A one-dimensional cluster ABC with contact forces

The real line holds one particle A of mass 5, one particle B of mass 1 and one particle C of mass 2. H = Σpᵢ²/2mᵢ + Σgᵢⱼδ(xᵢ − xⱼ) over three pairs (ħ = 1), where g(AB) = 0, g(AC) = −2 and g(BC) = −3. Is ABC stable, and where is the bottom E of its spectrum?

Decimal bounds, including those on the margin of stability, are rounded outwards (lower ones down, upper ones up). Percentages come from the printed bounds.

A pair of reduced mass μ has the cusp exp(−κ|x|), with κ = −μg: κ(AB) = 0 × 5/6 = 0, κ(AC) = 2 × 10/7 = 20/7 and κ(BC) = 3 × 2/3 = 2. So AC is bound at −½ × 20/7 × 2 = −20/7 and BC is bound at −½ × 2 × 3 = −3.

Hall–Post: the internal kinetic energy is the sum of the pairs' relative ones with weights (mᵢ + mⱼ)/8, and each weight divides that pair's energy. That gives E ≥ −(20/7)/(7/8) − 3/(3/8) = −552/49 ≥ −11.2654.

Barta: E is at least the least Hψ/ψ of any positive ψ. The product ψ of the three cusps cancels every δ, and decays in each gap at the rate a = Σκ of the pairs spanning it. With vᵢ = −∂ᵢ ln ψ/mᵢ, the three orderings up to reflection have
ordering | a | v | Hψ/ψ = −Σ½mv² | probability
ABC | 20/7, 34/7 | −4/7, −2, 17/7 | −40/49 − 2 − 289/49 = −61/7 | 7/34
ACB | 20/7, 2 | −4/7, 3/7, 2 | −40/49 − 9/49 − 2 = −3 | 1/2
BAC | 2, 34/7 | −2, −4/7, 17/7 | −2 − 40/49 − 289/49 = −61/7 | 5/17
The least value, in ABC and BAC, proves E ≥ −61/7 ≥ −8.7143. The probabilities go as 1/Πa, and averaging gives E ≤ −41/7 ≤ −5.8571.

The v need not be a gradient. Squaring ∂ᵢ + mᵢvᵢ proves E ≥ −max Σ½mv² whenever the separation speeds of two neighbours, before and after their exchange, add up to at least −2g: 0 for AB, 4 for AC and 6 for BC. The optimum rounds to this, with v reversed and negated in mirror images.
ordering | v | Σ½mv²
ABC | −0.49, −1.69, 2.06 | 6.2719
ACB | −0.83, 0.63, 2.88 | 6.26635
BAC | −1.68, −0.48, 2.06 | 6.2308
In BAC, for instance, BA has 1.2 − 1.2 = 0 with ABC and AC has 2.54 + 1.46 = 4 with BCA. Hence E ≥ −6.2719.

For an upper bound, let the rate in a gap depend freely on the two groups that it separates: a = 3.3 for A–BC, 2.3 for B–AC and 4.5 for C–AB.
ordering | probability, rounded to sum to 1 | v | Σ½mv² | contacts Σga
ABC | 0.2277 | −0.66, −1.2, 2.25 | 6.872 | −13.5
ACB | 0.4456 | −0.66, 0.5, 2.3 | 3.984 | −6.6 − 6.9 = −13.5
BAC | 0.3267 | −2.3, −0.44, 2.25 | 8.192 | −9
The unrounded entries give E ≤ −6.0134, and sums of 3, 8 and 24 such functions give −6.0505, −6.0922 and −6.0990 (0.78 s).

Against E ≤ −6.0990, relative gaps are 85% for Hall–Post, 43% for Barta and 2.6% for the unrounded v, whose bound is −6.2546 (10 ms). Uncertified, the optimum's multipliers (and the trial state) give probability 0.370 (0.419) to ACB, 0.371 (0.350) to BAC and 0.259 (0.231) to ABC, while ⟨δ⟩ is 1.26 (1.43) for AB, 3.06 (2.98) for AC and 2.13 (2.08) for BC.

Thresholds are −3 for A + BC, −20/7 for B + AC and 0 for C + AB. So ABC is stable, by at least 3.0990 and at most 3.2546, against A + BC.